How much frustration a ferromagnet on an eight-coordinated trigonal net survives, J = (−1, J₂)

Spins 1/2 sit on an infinite eight-coordinated trigonal net. Its 3D cell has six sites (A1 to A6), and A2(−1,0,0) is A2 shifted by (−1,0,0) cells. Each cell's 24 bonds form two symmetry classes:
class 1, J₁ = −1: A1–A2, A1–A2(−1,0,0), A1–A3, A1–A3(0,1,0), A2–A4, A2–A4(0,0,−1), A3–A5, A3–A5(0,0,−1), A4–A6, A4–A6(0,1,0), A5–A6, A5–A6(−1,0,0) (making a connected net)
class 2, J₂ > 0: A1–A2(0,0,−1), A1–A2(−1,1,0), A1–A3(0,0,1), A1–A3(−1,1,0), A2–A4(−1,0,0), A2–A4(0,1,−1), A3–A5(−1,0,0), A3–A5(0,1,−1), A4–A6(0,0,1), A4–A6(−1,1,0), A5–A6(0,0,−1), A5–A6(−1,1,0) (making separate nets)
H = Σ J Sᵢ·Sⱼ counts each bond once, with ħ = 1. Bound J₂*, the largest J₂ at which the fully polarized state is a ground state.

Bounds are rounded outwards (lower ones down, upper ones up). Gaps come from the printed bounds.

Let p₁, p₂ average the singlet projector Π = 1/4 − S·S by class. A cell's energy exceeds the polarized state's by 12p₁ − 12J₂p₂. Three spins obey aΠ₁₂ + bΠ₂₃ ≥ Π₁₃/(1/a + 1/b) for a, b > 0, like conductances in series. The path A1–A2–A4(0,0,−1)–A2(0,0,−1) spans a class-2 bond. Sharing each ferromagnetic coupling among that path's symmetry copies gives 1/3 to each of its three class-1 bonds. So J₂* ≥ 1/(3 × 3) = 1/9.

To test magnons of long wavelength, tilt the spins by small angles proportional to u = 0, −1, 4, 2, 7, 6 on A1, A2, A3, A4, A5, A6, growing by 0, −7 and 7 per cell along the axes. A bond's Π is then proportional to (Δu)², and by class Σ(Δu)² is 4 × 1² + 4 × 3² + 4 × 4² = 104 and 4 × 3² + 4 × 8² + 4 × 11² = 776. So J₂* ≤ 104/776 = 13/97 < 0.135.

This optimized state lies below the polarized one for J₂ over its entry, by interval arithmetic.
state | J₂* ≤
one magnon, with Bloch phases (0°, 1°, −1°) per cell | 0.134
A search for compact bound states of two, three or four magnons found none that beats one magnon.

Spread the coefficients of 12p₁ − 12J₂p₂ over a cluster to make an operator W, perhaps with added terms whose weights cancel over equivalent places. If W ≥ 0, then summing its symmetry copies shows that no state lies below the polarized one, so J₂* ≥ J₂. Here are six of 50 clusters tried with tuned weights, each the best trade-off of bound and simplicity in its size range, except IV, picked as a weaker contrast:
I, a square with one of its 24 neighbours: A1, A3, A5, A3(0,0,1), A6(−1,0,0)
II, A1 with four of its eight neighbours and two further sites: A1, A2, A3, A2(−1,0,0), A3(0,1,0), A4(−1,0,0), A5(0,1,−1)
III, a square with six of its 24 neighbours: A1, A2, A1(1,−1,0), A3, A5, A4(0,0,−1), A2(0,−1,0), A3(1,0,0), A1(1,0,0), A1(0,−1,0)
IV, a square with six of its 24 neighbours and one further site: A1, A2, A1(0,0,1), A3(0,0,1), A4(−1,0,0), A5(0,1,0), A6(−1,1,0), A4, A5, A3(0,1,0), A2(−1,0,1)
V, a square with eight of its 24 neighbours: A1, A2, A1(1,−1,0), A3, A5, A4(0,0,−1), A2(0,0,−1), A3(0,0,1), A2(0,−1,0), A3(1,0,0), A1(1,0,0), A1(0,−1,0)
VI, a square with ten of its 24 neighbours: A1, A2, A1(1,−1,0), A3, A5, A4(0,0,−1), A2(0,0,−1), A3(0,0,1), A2(0,−1,0), A3(1,0,0), A1(1,0,0), A1(0,−1,0), A2(−1,0,0), A3(0,1,0)
The table has the best J₂ at which a search by Newton's method certified each, to 0.001, with the number of free weights in brackets.
cluster | sites | equal weights | tuned weights | added pair terms | added four-site terms | gap relative to 0.134 | seconds
I | 5 | 0.083 | 0.111 (3) | 0.111 (4) | none free | 17% | 0.1
II | 7 | 0.111 | 0.111 (2) | 0.111 (3) | none free | 17% | 0.1
III | 10 | 0.079 | 0.111 (5) | 0.127 (10) | 0.128 (19) | 4.5% | 2
IV | 11 | 0.025 | 0.047 (6) | 0.112 (18) | not run | 16% | 2
V | 12 | 0.094 | 0.111 (7) | 0.128 (17) | not run | 4.5% | 5
VI | 14 | 0.097 | 0.119 (9) | 0.133 (26) | not run | 0.75% | 10

At J₂ = 0.11, number the sites of I from 1 to 5 and share out these weights evenly:
Π, class 1, total 12: 3.99 over 1–2; 4.01 over 2–3; 3.98 over 3–4; 0.02 over 3–5
Π, class 2, total −1.32: −1.32 over 1–4
Interval Cholesky factorization proves W ≥ 0.0088 outside the polarized multiplet, where it vanishes, so J₂* ≥ 0.11. The table's 0.111 comes from a separate certificate at that J₂, with the weights tuned to seven decimals.

The best lower bound is the table's entry for VI with added pair terms, whose certificate isn't printed. So 0.133 ≤ J₂* ≤ 0.134. The two sides are only 0.001 apart.